Hydrogen in a lens-shaped cavity

Hard paraboloids keep an electron to r + z < 1 and r − z < 8, with H = −½∇² − 1/r, in atomic units. Enclose E, the lowest level with L_z = 1, in the 3D continuum.

Bounds are rounded outwards (lower ones down, upper ones up), as are the least and greatest ratios before they are added. Gaps come from the printed numbers.

The cavity runs from z = −4 to 0.5, so the free atom gives E ≥ −0.125. The ball of radius 0.5 about the nucleus fits inside, so a local-energy bound in it gives E ≤ 36.66. The ball of radius 4.5 contains the cavity, so a local-energy bound in it gives E ≥ 0.0618.

With ξ = r + z, η = r − z and ψ = (x + iy) f(ξ)g(η), r(H − ε)ψ/ψ = α(ξ) + β(η) − 1, where
  αf = −ξf″ − 2f′ − ½εξf,
  βg = −ηg″ − 2g′ − ½εηg.
For positive f and g that vanish at the wall, min α + min β ≥ 1 proves E ≥ ε, and max α + max β ≤ 1 proves E ≤ ε, since (H − ε)ψ/ψ then has one sign (Barta). Put ξ = t in f and η = 8t in g, with derivatives in t from now on. When a quotient's numerator and denominator are expanded in t^j(1 − t)^(n − j), it is a weighted mean of the ratios of their coefficients.

At ε = 1.3:
  αf = −t f″ − 2f′ − 0.65t f, and a finite α needs f″(1) = −2f′(1),
  f = (1 − t)(7 − 5t + t²) = 7 − 12t + 6t² − t³,
  α = (24 − 16.55t + 3.25t² − 0.65t³)/(7 − 5t + t²),
  with ratios 24/7 ≈ 3.429, 55.45/16 ≈ 3.466, 42.15/12 ≈ 3.513, 10.05/3 ≈ 3.350.
  βg = −0.125t g″ − 0.25g′ − 5.2t g, and a finite β needs g″(1) = −2g′(1),
  g = (1 − t)(1 + 9t + 20t² + 4t³ − 37t⁴ + 15t⁵) = 1 + 8t + 11t² − 16t³ − 41t⁴ + 52t⁵ − 15t⁶,
  β = (−2 − 15.45t − 33.05t² + 12.25t³ − 99.55t⁴ + 192.4t⁵ − 78t⁶)/(1 + 9t + 20t² + 4t³ − 37t⁴ + 15t⁵),
  with ratios −2/1 ≈ −2.000, −27.45/15 ≈ −1.830, −140.3/80 ≈ −1.754, −314.45/194 ≈ −1.621, −445.6/200 ≈ −2.228, −191.4/84 ≈ −2.279, −23.4/12 ≈ −1.950.
Since 3.35 − 2.28 > 1, E ≥ 1.3.

At ε = 1.7:
  αf = −t f″ − 2f′ − 0.85t f,
  f = (1 − t)(7 − 5t + t²) = 7 − 12t + 6t² − t³,
  α = (24 − 17.95t + 4.25t² − 0.85t³)/(7 − 5t + t²),
  with ratios 24/7 ≈ 3.429, 54.05/16 ≈ 3.378, 40.35/12 ≈ 3.363, 9.45/3 ≈ 3.150.
  βg = −0.125t g″ − 0.25g′ − 6.8t g,
  g = (1 − t)(1 + 12t + 44t² + 47t³ − 49t⁴ − 68t⁵ + 44t⁶) = 1 + 11t + 32t² + 3t³ − 96t⁴ − 19t⁵ + 112t⁶ − 44t⁷,
  β = (−2.75 − 33.55t − 112.85t² − 90.45t³ − 39.6t⁴ + 25.2t⁵ + 462.4t⁶ − 299.2t⁷)/(1 + 12t + 44t² + 47t³ − 49t⁴ − 68t⁵ + 44t⁶),
  with ratios −2.75/1 ≈ −2.750, −52.8/19 ≈ −2.779, −371.9/137 ≈ −2.715, −1254.2/482 ≈ −2.602, −2297.15/854 ≈ −2.690, −2325.8/708 ≈ −3.285, −752.6/248 ≈ −3.035, −90.8/31 ≈ −2.929.
Since 3.43 − 2.60 < 1, E ≤ 1.7.

Polynomials fitted to flatten α and β do better, and are checked exactly. Numerical solutions guide the fits and each ε. The ranges are taken at ε ≈ E, and gaps are relative to the rise 1.61 above the free level. Degrees 2 and 3 gave no enclosure.
degree | range of α | range of β | lower | upper | relative gap | seconds
4 | 0.0096 | 0.68 | 1.39 | 1.68 | 0.18 | 0.1
6 | 6.8e-6 | 0.11 | 1.460 | 1.507 | 0.029 | 0.2
8 | 6.6e-10 | 0.0080 | 1.4797 | 1.4831 | 0.0021 | 0.2
11 | 1.4e-13 | 2.1e-5 | 1.4814166 | 1.4814250 | 5.2e-6 | 0.2
15 | 1.6e-14 | 2.7e-9 | 1.4814207948 | 1.4814207960 | 7.5e-10 | 0.2
α and β approach the separation constants 3.421 and −2.421 (uncertified).

Varying the limit on r + z:
limit on r + z | lower | upper
0.7 | 2.12270 | 2.12271
0.9 | 1.65198 | 1.65199
1 | 1.48142 | 1.48143
1.4 | 1.02275 | 1.02276